Bosons with pair hopping on the body-centred cubic lattice at filling 1/2

Each site of the infinite body-centred cubic lattice holds any number of bosons, n = b†b. A site has 8 neighbours.
H = −Σ_⟨ij⟩ K_ij + Σ u_i, with K_ij = b_i†b_j + (2/3)b_i†²b_j² + h.c. and u = 15n(n − 1).
Bound e, the lowest energy per site at mean density ⟨n⟩ = 1/2.

Bounds and percentage ranges are rounded outwards (lower ends down, upper ends up), and the tail's coefficients down. Gaps and other percentages come from the printed numbers.

Anderson's bound writes H as a sum of overlapping cluster Hamiltonians h, each at least its lowest level. A chemical potential handles the density: replacing u by v = u + 1.1n shifts e by 0.55. Each h conserves N = Σ n, so small N can be diagonalized (levels at or near the minimum are rounded down, to certified floors). For the tail of large N, h is bounded by a sum of one-site floors, since K_ij ≤ κ_i + κ_j with κ = (1/3)n + (2/3)n².
A bond has h = −K₁₂ + (1/8)(v₁ + v₂). On |1, 1⟩, |2, 0⟩ (symmetrized) it is [0.275, −2; −2, 323/120]. For N = 0…2 the lowest levels are 0, −0.8626, −0.853. For whole n the floor is (29/24)n² − (497/240)n ≥ 2n − 397/120 on each end, so h ≥ 2N − 397/60, which is at least −0.6167 from N = 3 on. So e ≥ −0.55 + 4 × (−0.8626) ≥ −4.001.

For the star of bonds around a site, let h be 0.52u + 1.55n at the centre, plus the mean of 0.48u + 1.47n − 4K over its 8 neighbours. For N = 0…8 the lowest levels are 0, −0.704, −1.105, −1.346, −1.4617, −1.4621, −1.344, −1.092, −0.673, and none is below −0.015 from there to N = 13. For whole n the floor is (77/15)n² − (91/12)n ≥ n − 3.45 on the centre and (17/30)n² − 0.88292n ≥ n − 1.4992 on each of 8 tips, so h ≥ N − 15.4436, which is at least −1.4436 from N = 14 on. The stars add up to H with u replaced by u + 3.02n, so e ≥ −1.51 − 1.4621 ≥ −2.973.

Trial states bound e from above. The best Gutzwiller product of one-site states that was found has probabilities P(0), P(1), … ≈ 0.528, 0.445, 0.026, 0.001, <0.001, … with |⟨b⟩| = 0.65. From its unrounded amplitudes, on-site energy 0.8795 and hopping −3.602 give e ≤ −2.722. Products of clusters of 2 sites, holding 1/8 of the bonds, give −2.728. Those of 4 sites, holding 1/4 of the bonds, give −2.735.

In the table, a cluster's bonds first have equal weights within a class, each with its share of its ends. Then each u, n and bond gets its own weight. The chemical potential is optimized for every entry. Sectors up to the listed N are certified one by one, on symmetric states, which hold the lowest level by Perron–Frobenius. Gaps from the reweighted bounds to −2.735 are relative to T = 3.60, the size of the hopping energy in the cluster product.
clusters | sites | N ≤ | states in the largest sector | e ≥ (equal) | e ≥ (reweighted) | gap | seconds
bonds | 2 | 24 | 13 | −4.001 | −4.001 | 35% | 0.06
4-rings | 4, 4 | 6 | 16 | −3.359 | −3.359 | 17% | 0.07
stars | 9 | 13 | 347 | −2.974 | −2.972 | 6.6% | 0.3

For the stars, leaving the weights of n or of u unoptimized gives −2.972 or −2.973. With all weights free, also making equivalent sites agree on every P(n) up to n = 4 adds nothing visible. At the reweighted optimum (−2.972) the 9-site cluster has N = 4 and 5 with weights 0.50 and 0.50, and P(n) ≈ 0.524, 0.452, 0.023, 0.001, <0.001, … on a site of degree 8, against 0.528, 0.446, 0.025, 0.001, <0.001, … in the cluster product. Thus −2.972 ≤ e ≤ −2.735, and the Gutzwiller bound is too high by 0.36% to 7.0% of T.

With the hopping scaled by s, using reweighted stars:
s | e ≥ | Gutzwiller e ≤ | its largest |⟨b⟩|
1/4 | −0.605 | −0.536 | 0.54
1/2 | −1.300 | −1.156 | 0.57
3/4 | −2.088 | −1.881 | 0.61
5/4 | −3.946 | −3.679 | 0.67
As e is concave in s, the true hopping energy at s = 1 is at least (−3.946 + 2.735)/0.25 = −4.844 and at most (−2.735 + 1.3)/0.5 = −2.87.